Barta's bound for the XXZ model on a truncated triangular prism

For 18 spins 1/2, H = Σ (−SᵢˣSⱼˣ − SᵢʸSⱼʸ + 2 SᵢᶻSⱼᶻ) over 27 bonds: the path 1–2–…–18, 1–14, 1–15, 2–4, 3–9, 5–7, 6–18, 8–10, 11–13, 12–17, 16–18. Bound the lowest energy E with total Sᶻ = 0, and the step from E to the lowest energy with Sᶻ = 1.

Bounds are rounded outwards (lower ones down, upper ones up) unless marked “about”, and the stars' minima are rounded down. Errors and the step's range come from the printed bounds.

Every exchange element is −1/2, though the graph has odd loops, so E ≥ min Hψ/ψ for any ψ > 0 on the 48,620 configurations with 9 spins down. If a counts antiparallel bonds, ψ = 1 has Hψ/ψ = 13.5 − 1.5a. As a is at most 21 and averages 27×2×9×9/(18×17) = 243/17, −18 ≤ E ≤ −7.941.

Take ψ = tᵃ with t = 1.47. Exchanging an antiparallel bond's spins adds −½t^(the change in a) to the diagonal energy. The worst configuration at each a:
a | configurations | down spins of the worst | Hψ/ψ
21 | 104 | {1,3,4,6,7,10,12,13,16} | −7.5 − ½(5 + 14t⁻² + 2t⁻⁴) ≥ −13.454
19 | 2454 | {2,3,6,7,10,12,13,15,16} | −5.5 − ½(14 + 4t⁻² + t⁻⁴) ≥ −13.533
17 | 10,092 | {2,3,6,7,8,11,12,15,16} | −3.5 − ½(2t² + 15) ≥ −13.161
15 | 14,812 | {1,3,5,6,7,9,11,12,15} | −1.5 − ½(t⁴ + 4t² + 10) ≥ −13.157
13 | 12,600 | {1,3,5,6,7,11,12,13,15} | 0.5 − ½(4t⁴ + 2t² + 3 + 4t⁻²) ≥ −13.426
11 | 6228 | {1,2,3,5,6,7,11,12,13} | 2.5 − ½(4t⁴ + 3t² + 3 + t⁻²) ≥ −11.812
9 | 1932 | {1,2,4,5,6,7,11,12,13} | 4.5 − ½(4t⁴ + 4t² + 1) ≥ −9.661
7 | 372 | {2…7,11,12,13} | 6.5 − ½(7t⁴) ≥ −9.844
5 | 24 | {2,3,4,8…13} | 8.5 − ½(5t⁴) ≥ −3.174
3 | 2 | {2…10} | 10.5 − ½(3t⁴) ≥ 3.495
So E ≥ −13.533. Raising t worsens the row a = 13, and lowering it a = 19. Numerically, those values of a hold 0.24% and 50% of the true state's weight.

For comparison, a star of d bonds with Sᶻ = m has its lowest level at −Δ/4 − ½√((d+1)²/4 + (Δ² − 1)m²) if |m| ≤ (d − 1)/2, where Δ = 2 is the zz coupling. Its polarized states, at Δd/4, lie higher. H is half the sum of the stars of 3 bonds around every site, with the minima −0.5 − ½√(2² + 3×1²), so E ≥ ½(−18×1.823) = −16.407.

The eigenvector certifies −12.32366 ≤ E ≤ −12.32365. Barta's and Rayleigh's bounds, each optimized, with parameters counted after symmetry and errors relative to that upper end:
  tᵃ (1 parameter, 0.1 s): −13.527 (9.8%) and −12.122 (1.6%)
  a factor per bond (4 parameters, 0.1 s): −13.371 (8.5%) and −12.123 (1.6%)
  + pairs at distance 2 (7 parameters, 0.2 s): −13.166 (6.8%) and −12.248 (0.61%)
  + all pairs (16 parameters, 0.4 s): −12.804 (3.9%) and −12.310 (0.11%)
Rayleigh's best t is about 1.741, and at its unrounded value Barta's bound is about −25.7.

With 8 spins down, such functions give [−12.427, −11.932]. So by them alone the step lies between −12.427 + 12.31 = −0.117 and −11.932 + 12.804 = 0.872, which doesn't even show its sign. That sector's eigenvector certifies [−11.94568, −11.94567], and the two eigenvectors narrow the difference to [0.37797, 0.37799].